Landau levels with both Rashba and Dresselhaus coupling

An electron in the continuum plane has H = ½π² + 0.4(σ_xπ_y − σ_yπ_x) + 0.8(σ_xπ_x − σ_yπ_y) − 0.05σ_z, with π = p + 0.25(−y, x) for a field B = 0.5, Pauli matrices σ and ħ = m = e = 1. With n the Landau index, the parity (−1)ⁿσ_z is conserved. Enclose E, the lowest Landau level of parity +1.

Bounds, including intermediate ones, are rounded outwards (lower ones down, upper ones up). Relative gaps and percentages come from the printed numbers.

The state (n, σ_z) has energy ½(n + ½) − 0.05σ_z. The Rashba term joins (n, ↑) to (n + 1, ↓), with the squared element 2·0.5·0.4²(n + 1) = 0.16(n + 1). The Dresselhaus term joins (n, ↓) to (n + 1, ↑), with 0.64(n + 1). The sector is a chain with energies aᵢ and bonds bᵢ from i to i + 1:
i | n, spin | aᵢ | bᵢ²
0 | 0, ↑ | 0.2 | 0.16
1 | 1, ↓ | 0.8 | 1.28
2 | 2, ↑ | 1.2 | 0.48
3 | 3, ↓ | 1.8 | 2.56
4 | 4, ↑ | 2.2 | 0.8
5 | 5, ↓ | 2.8 | 3.84
6 | 6, ↑ | 3.2 | 1.12
7 | 7, ↓ | 3.8 | 5.12
8 | 8, ↑ | 4.2 | 1.44
9 | 9, ↓ | 4.8 | 6.4
10 | 10, ↑ | 5.2 | 1.76
11 | 11, ↓ | 5.8 | 7.68

Completing the square on the lowering operator leaves 0.25 − 0.05 − 0.32 = −0.12 for ↑ and 0.25 + 0.05 − 1.28 = −0.98 for ↓, so H ≥ −0.98.

Cutting the chain gives upper bounds. For lower bounds, Cauchy–Schwarz trades each bond b of the tail for shifts −w and −b²/w of its two sites. If the tail then stays above ε, there are at most as many levels below ε as negative pivots dᵢ = aᵢ − ε − bᵢ²/dᵢ₊₁.

Keep 5 sites, with w alternating between 0.41 and 1.3 from b₄ on. Site 5 becomes 2.8 − 1.3 − 0.8/0.41 ≥ −0.452, and site 6 becomes 3.2 − 0.41 − 3.84/1.3 ≥ −0.164. Every two sites these rise by 0.22 and 0.015. At ε = −0.468:
  d₄ = 2.668 − 0.41 ≈ 2.258
  d₃ = 2.268 − 2.56/2.258 ≈ 1.134253
  d₂ = 1.668 − 0.48/1.134253 ≈ 1.244814
  d₁ = 1.268 − 1.28/1.244814 ≈ 0.239734
  d₀ = 0.668 − 0.16/0.239734 ≈ 0.00059
With no negative pivots, E ≥ −0.468. The plain cut at ε = −0.449 has
  d₄ = 2.649
  d₃ = 2.249 − 2.56/2.649 ≈ 1.2826
  d₂ = 1.649 − 0.48/1.2826 ≈ 1.27476
  d₁ = 1.249 − 1.28/1.27476 ≈ 0.24489
  d₀ = 0.649 − 0.16/0.24489 ≈ −0.0044
With one negative pivot, E ≤ −0.449.

Keep 10 sites, with w alternating between 1.3 and 0.36 from b₉ on. Site 10 becomes 5.2 − 0.36 − 6.4/1.3 ≥ −0.0830770, and site 11 becomes 5.8 − 1.3 − 1.76/0.36 ≥ −0.3888889. Every two sites these rise by 0.015 and 0.11. At ε = −0.4662234:
  d₉ = 5.2662234 − 1.3 ≈ 3.9662234
  d₈ = 4.6662234 − 1.44/3.9662234 ≈ 4.3031576
  d₇ = 4.2662234 − 5.12/4.3031576 ≈ 3.0763994
  d₆ = 3.6662234 − 1.12/3.0763994 ≈ 3.3021614
  d₅ = 3.2662234 − 3.84/3.3021614 ≈ 2.1033487
  d₄ = 2.6662234 − 0.8/2.1033487 ≈ 2.285877526
  d₃ = 2.2662234 − 2.56/2.285877526 ≈ 1.146303382
  d₂ = 1.6662234 − 0.48/1.146303382 ≈ 1.247486085
  d₁ = 1.2662234 − 1.28/1.247486085 ≈ 0.24015985
  d₀ = 0.6662234 − 0.16/0.24015985 ≈ 0.00000047
With no negative pivots, E ≥ −0.4662234. The plain cut at ε = −0.4662133 has
  d₉ = 5.2662133
  d₈ = 4.6662133 − 1.44/5.2662133 ≈ 4.39277204
  d₇ = 4.2662133 − 5.12/4.39277204 ≈ 3.100662264
  d₆ = 3.6662133 − 1.12/3.100662264 ≈ 3.305000145
  d₅ = 3.2662133 − 3.84/3.305000145 ≈ 2.104337405
  d₄ = 2.6662133 − 0.8/2.104337405 ≈ 2.286046128
  d₃ = 2.2662133 − 2.56/2.286046128 ≈ 1.146375879
  d₂ = 1.6662133 − 0.48/1.146375879 ≈ 1.247502466
  d₁ = 1.2662133 − 1.28/1.247502466 ≈ 0.240163224
  d₀ = 0.6662133 − 0.16/0.240163224 ≈ −0.00000027
With one negative pivot, E ≤ −0.4662133.

In exact arithmetic, with gaps relative to the cyclotron energy 0.5:
sites | first w | lower | upper | relative gap | seconds
1 | 0.87 | −0.69 | 0.21 | 1.8 | 0.02
2 | 1.3 | −0.69 | 0.01 | 1.4 | 0.03
3 | 0.5 | −0.50 | −0.33 | 0.34 | 0.03
4 | 1.3 | −0.492 | −0.396 | 0.19 | 0.03
5 | 0.41 | −0.468 | −0.449 | 0.038 | 0.04
6 | 1.3 | −0.4678 | −0.4593 | 0.017 | 0.04
8 | 1.3 | −0.46628 | −0.46588 | 8.0e-4 | 0.03
10 | 1.3 | −0.4662234 | −0.4662133 | 2.0e-5 | 0.05
12 | 1.3 | −0.46622237 | −0.46622219 | 3.6e-7 | 0.04
15 | 0.35 | −0.46622234828 | −0.46622234817 | 2.2e-10 | 0.04

The eigenstate's weights on sites 0 to 9 are about 0.13511, 0.37480, 0.30828, 0.11261, 0.05517, 0.00998, 0.00351, 4.2e-4, 1.1e-4 and 1.0e-5 (uncertified). They give ⟨σ_z⟩ ≈ 0.004. Second-order perturbation theory from site 0 gives 0.2 − 0.16/0.6 ≈ −0.067, which is above the best upper bound by 80% of 0.5.

The first three levels of each parity:
parity | level | lower | upper
+1 | 1 | −0.46623 | −0.46622
+1 | 2 | 0.04951 | 0.04952
+1 | 3 | 0.38536 | 0.38537
−1 | 1 | −0.51020 | −0.51019
−1 | 2 | −0.07287 | −0.07286
−1 | 3 | 0.47311 | 0.47312
The ground level has parity −1, and the first gap lies between 0.04396 and 0.04398, against 0.1 without spin–orbit coupling.